24 strictly correlated electrons in a dome-shaped dot with a super-Gaussian core

In the continuous plane, 24 electrons have a density ρ that is the sum of a part ∝ exp(−r³), holding 2, and a part ∝ (1 − r²/16) for r < 4, holding 22. Pairs at distance d repel with w = 1/√(d² + 0.25). V is the least mean repulsion of any plan, a joint distribution of the 24 positions with density ρ.

Bounds on V are rounded outwards (lower ones down, upper ones up), and percentages come from the printed numbers.

A first bound uses only ∫r²ρ ≈ 2·0.659 + 22·(16/3) ≈ 119. As Σ_{i<j} d² = 24Σ|r_i|² − |Σr_i|², the mean d² of the 276 pairs is at most (2/23)·119 ≈ 10.3, and since w is falling and convex in d², V is at least 276 times w at that d²: V ≥ 84.

Upper bounds. The mean number N(r) within r is 1, 2, … at r = 0.453, 0.652, 0.817, 0.968, 1.11, 1.26, 1.40, 1.54, 1.67, 1.80, 1.92, 2.05, 2.16, 2.28, 2.40, 2.52, 2.64, 2.76, 2.89, 3.03, 3.18, 3.34, 3.55. Cut ρ into 2400 thin annuli of equal weight, deal them into 100 equally likely configurations, optimize each one's angles and rotate it at random. Placing electrons at N(r) = t, 1 + t, 2 + t, … for 0 < t < 1 gives V ≤ 113.989, the zigzag t, 2 − t, 2 + t, 4 − t, 4 + t, … gives 113.953, and annealing the deal gives 113.872 (15 s).

Lower bounds. Suppose w ≥ g = u(r) + u(r′) + Σ_{l≤L} K_l(r, r′) cos lθ at all radii and mutual angles θ, where each kernel K_l is positive semidefinite. Summed over all pairs and self-pairs, its term is a sum of squared multipole moments, which average at least those of ρ (zero for l > 0). So V ≥ 23∫ρu + ½∬ρρK₀ − ½Σ∫ρK_l(r, r). A semidefinite program finds g in 22 radial splines, and interval arithmetic checks it everywhere, lowering it slightly where needed. Gaps to the best plan are relative to its repulsion:
L | unknowns | V ≥ | gap | time | g at r = r′ = 2
0 | 253 | 77.165 | 32% | 6 s | 0.248
1 | 506 | 98.677 | 13% | 7 s | 0.348 + 0.153 cos θ
2 | 759 | 106.899 | 6.1% | 8 s | 0.404 + 0.235 cos θ + 0.079 cos 2θ
3 | 1012 | 110.554 | 2.9% | 11 s | 0.440 + 0.286 cos θ + 0.121 cos 2θ + 0.043 cos 3θ
4 | 1265 | 112.292 | 1.4% | 14 s | 0.464 + 0.322 cos θ + 0.149 cos 2θ + 0.067 cos 3θ + 0.023 cos 4θ
6 | 1771 | 113.536 | 0.30% | 22 s | 0.491 + 0.366 cos θ + 0.186 cos 2θ + 0.097 cos 3θ + 0.048 cos 4θ + 0.022 cos 5θ + 0.007 cos 6θ
8 | 2277 | 113.783 | 0.078% | 32 s | 0.502 + 0.384 cos θ + 0.202 cos 2θ + 0.111 cos 3θ + 0.060 cos 4θ + 0.031 cos 5θ + 0.014 cos 6θ + 0.006 cos 7θ + 0.002 cos 8θ
12 | 3289 | 113.805 | 0.059% | 51 s | 0.504 + 0.388 cos θ + 0.205 cos 2θ + 0.114 cos 3θ + 0.062 cos 4θ + 0.033 cos 5θ + 0.016 cos 6θ + 0.007 cos 7θ + 0.002 cos 8θ + 0.001 cos 9θ
Terms of g under 0.0005 in size are left out.

So 113.805 ≤ V ≤ 113.872. What follows is uncertified.

The bound's derivative approximates the Kantorovich potential v = δV/δρ; a trap −v would balance the repulsion. The last three columns are averages over the best plan, for an electron at r and for the count within r:
r | N(r) | ρ | v − v(3.8) | outward force | distance to nearest neighbour | count's variance
0.2 | 0.20 | 1.6 | 7.22 | 0.52 | 0.83 | 0.2
0.35 | 0.60 | 1.5 | 7.12 | 0.92 | 0.82 | 0.2
0.84 | 3.15 | 1.2 | 6.44 | 1.8 | 0.85 | 0.3
1.2 | 5.59 | 0.92 | 5.73 | 2.1 | 0.96 | 0.6
1.6 | 8.46 | 0.75 | 4.85 | 2.2 | 1.0 | 1.2
1.9 | 10.81 | 0.68 | 4.17 | 2.3 | 1.1 | 0.7
2.2 | 13.30 | 0.61 | 3.46 | 2.4 | 1.2 | 0.6
2.5 | 15.83 | 0.53 | 2.74 | 2.4 | 1.3 | 0.8
2.8 | 18.28 | 0.45 | 2.03 | 2.3 | 1.4 | 0.9
3.2 | 21.15 | 0.32 | 1.14 | 2.1 | 1.5 | 0.9
3.7 | 23.54 | 0.13 | 0.174 | 1.7 | 1.7 | 0.2
3.8 | 23.79 | 0.085 | 0 | 1.6 | 1.8 | 0.2

How closely the rounded series for g follow w at r = r′ = 2 (rounded and not yet lowered, they can slightly exceed it):
θ | w | L = 1 | L = 2 | L = 4 | L = 12
15° | 1.383 | 0.496 | 0.699 | 0.963 | 1.173
30° | 0.870 | 0.481 | 0.647 | 0.806 | 0.860
45° | 0.621 | 0.456 | 0.570 | 0.621 | 0.620
60° | 0.485 | 0.425 | 0.482 | 0.472 | 0.485
75° | 0.402 | 0.388 | 0.396 | 0.382 | 0.402
90° | 0.348 | 0.348 | 0.325 | 0.338 | 0.347
105° | 0.311 | 0.308 | 0.275 | 0.310 | 0.311
120° | 0.286 | 0.272 | 0.247 | 0.284 | 0.287
150° | 0.257 | 0.215 | 0.240 | 0.248 | 0.257
180° | 0.248 | 0.195 | 0.248 | 0.247 | 0.246

Each program's dual is a relaxed pair distribution. In any plan 24 + 2⟨Σ_{i<j} cos lθ⟩ is a mean square, but these distributions need to keep it nonnegative only for l ≤ L:
l | L = 1 | L = 2 | L = 4 | L = 12 | plan
1 | 0.1 | 0.1 | 0.1 | 0.2 | 0.3
2 | −520 | 0.4 | 0.5 | 0.6 | 0.6
3 | 93 | −504 | 2.7 | 0.7 | 1.0
4 | 547 | 107 | 1.0 | 5 | 4
5 | −85 | 68 | −423 | 5 | 5
6 | −469 | 508 | 129 | 2.6 | 4